Ground state of 24 particles with the Yukawa repulsion exp(−2r)/r on a prolate spheroid

24 identical classical particles lie on the spheroid ρ² + (z/2)² = 1 (ρ is the distance from the z axis). Each of the 276 pairs adds v = exp(−2r)/r, with r the straight-line distance. Enclose the lowest energy E₀ over all configurations.

Bounds are rounded outwards (lower ones down, upper ones up). Gaps come from the printed bounds.

The tangent in r² at r = 2.89 gives v ≥ 0.0046918 − 0.0004338r² (rounded outwards). All points lie in a ball of squared radius 4, so Σ_pairs r² ≤ 2304, and E₀ ≥ 0.2. A regular 24-gon at ρ = 1 has the distances 0.261, 0.518, 0.765, 1, 1.218, 1.414, 1.587, 1.732, 1.848, 1.932, 1.983, 2. Unrounded, they give v = 2.273, 0.6861, 0.2827, 0.1353, 0.07194, 0.04179, 0.02638, 0.01807, 0.01344, 0.01087, 0.009558, 0.009158, so E₀ ≤ 85.8.

The best of 600 numerical descents (point group C2), with its particles grouped by place on the meridian, and with distances and energies from the unrounded positions:
particles | ρ | z | azimuths φ (°) | nearest r | Σv within
1 | 0.169 | 1.971 | 202 | 0.898 | 0
4 | 0.63 to 0.79 | 1.23 to 1.55 | 41 122 245 316 | 0.88 to 0.9 | 0.700
1 | 0.863 | 1.012 | 183 | 0.884 | 0
12 | 0.93 to 1 | −0.73 to 0.73 | 0 33 70 88 127 146 182 215 239 278 297 336 | 0.96 to 0.98 | 3.834
1 | 0.863 | −1.012 | 32 | 0.884 | 0
4 | 0.63 to 0.79 | −1.55 to −1.23 | 94 175 259 330 | 0.88 to 0.9 | 0.700
1 | 0.169 | −1.971 | 13 | 0.898 | 0
Pairs between rows add 6.568. The total, verified and rounded up, gives E₀ ≤ 11.81.

Let K(x, x′) = Σ_m K_m(s, s′) cos m(φ − φ′), s being the place on the meridian. If each K_m is a positive semidefinite form in a few functions of s, then Σ_ij K, with i = j included, is a sum of squares. Subtracting it and sharing the one-body terms among the pairs gives E₀ ≥ 276 min [v − 2K(x, x′) + W(x) + W(x′)] with W = −K(x, x)/23. With functions adapted to the trial configuration above, a semidefinite program picks K at sampled positions, and the minimum is then bounded rigorously on small cells that cover all positions. Its dual, the relaxed optimum, is a pair distribution that no configuration need have. The table gives its (uncertified) particle count and mean z in zones cut midway between the rows above. Gaps are relative to 24a|v′(a)| = 11.5, with a = 0.929 the median nearest distance.
functions for m = 0, 1, … | relaxed optimum | lower bound | gap | seconds
6 3 1 | 1.4 at 1.89, 2.02 at 1.56, 0.3 at 0.95, 16.81 at −0.01, 0.03 at −0.96, 1.98 at −1.55, 1.46 at −1.89 | 6.94 | 42% | 4.6
7 5 3 2 | 0.59 at 1.93, 3.92 at 1.55, 0.33 at 0.92, 14.31 at ≈0, 0.29 at −0.94, 3.82 at −1.53, 0.74 at −1.92 | 9.82 | 17% | 5.6
10 8 6 5 3 1 | 1.16 at 1.94, 4.45 at 1.34, 0.31 at 0.96, 12.08 at 0.01, 0.49 at −0.97, 4.39 at −1.35, 1.12 at −1.95 | 11.51 | 2.6% | 6.8
13 11 10 9 7 5 4 2 | 0.93 at 1.98, 3.86 at 1.44, 1.09 at 0.99, 12.22 at ≈0, 1.1 at −0.99, 3.87 at −1.44, 0.93 at −1.98 | 11.67 | 1.2% | 11
13 12 12 11 10 8 7 5 3 1 | 0.99 at 1.96, 4.02 at 1.42, 0.83 at 0.96, 12.27 at ≈0, 0.92 at −0.96, 3.97 at −1.42, 1 at −1.96 | 11.68 | 1.1% | 14

Of the best kernel's gap of 0.13 (with shares from unrounded values), 21% is the trial's Σ_ij K, led by m = 0 (5%), m = 2 (5%), m = 1 (5%) and m = 3 (3%). Passing from sampled positions to whole cells loses 33%, and the rest is pairs above the minimum.

The number n of particles with |z| < 2 cos(11π/32) ≈ 0.943 is 12 in the trial and 13.23 in the best kernel's relaxed optimum. Adding up the table's zones by their means would give 12.27, but the cut runs through a zone. Once n is fixed, pairs with two, one or no particles there can have separate minima. For n = 12 a new kernel gives 66 × 0.0423 + 144 × 0.04233 + 66 × 0.04239 ≥ 11.68. One more kernel is made for n = 0 to 11 together and one for n = 13 to 24 together (25 s in all), and each n takes the best bound from any kernel, the earlier ones included:
n | E, at least
0 | 11.72
1 to 3 | 11.71
4 to 5 | 11.70
6 to 8 | 11.69
9 to 24 | 11.68
No value of n is ruled out. In all, 11.68 ≤ E₀ ≤ 11.81, a gap of 1.1% against the tangent's 101%.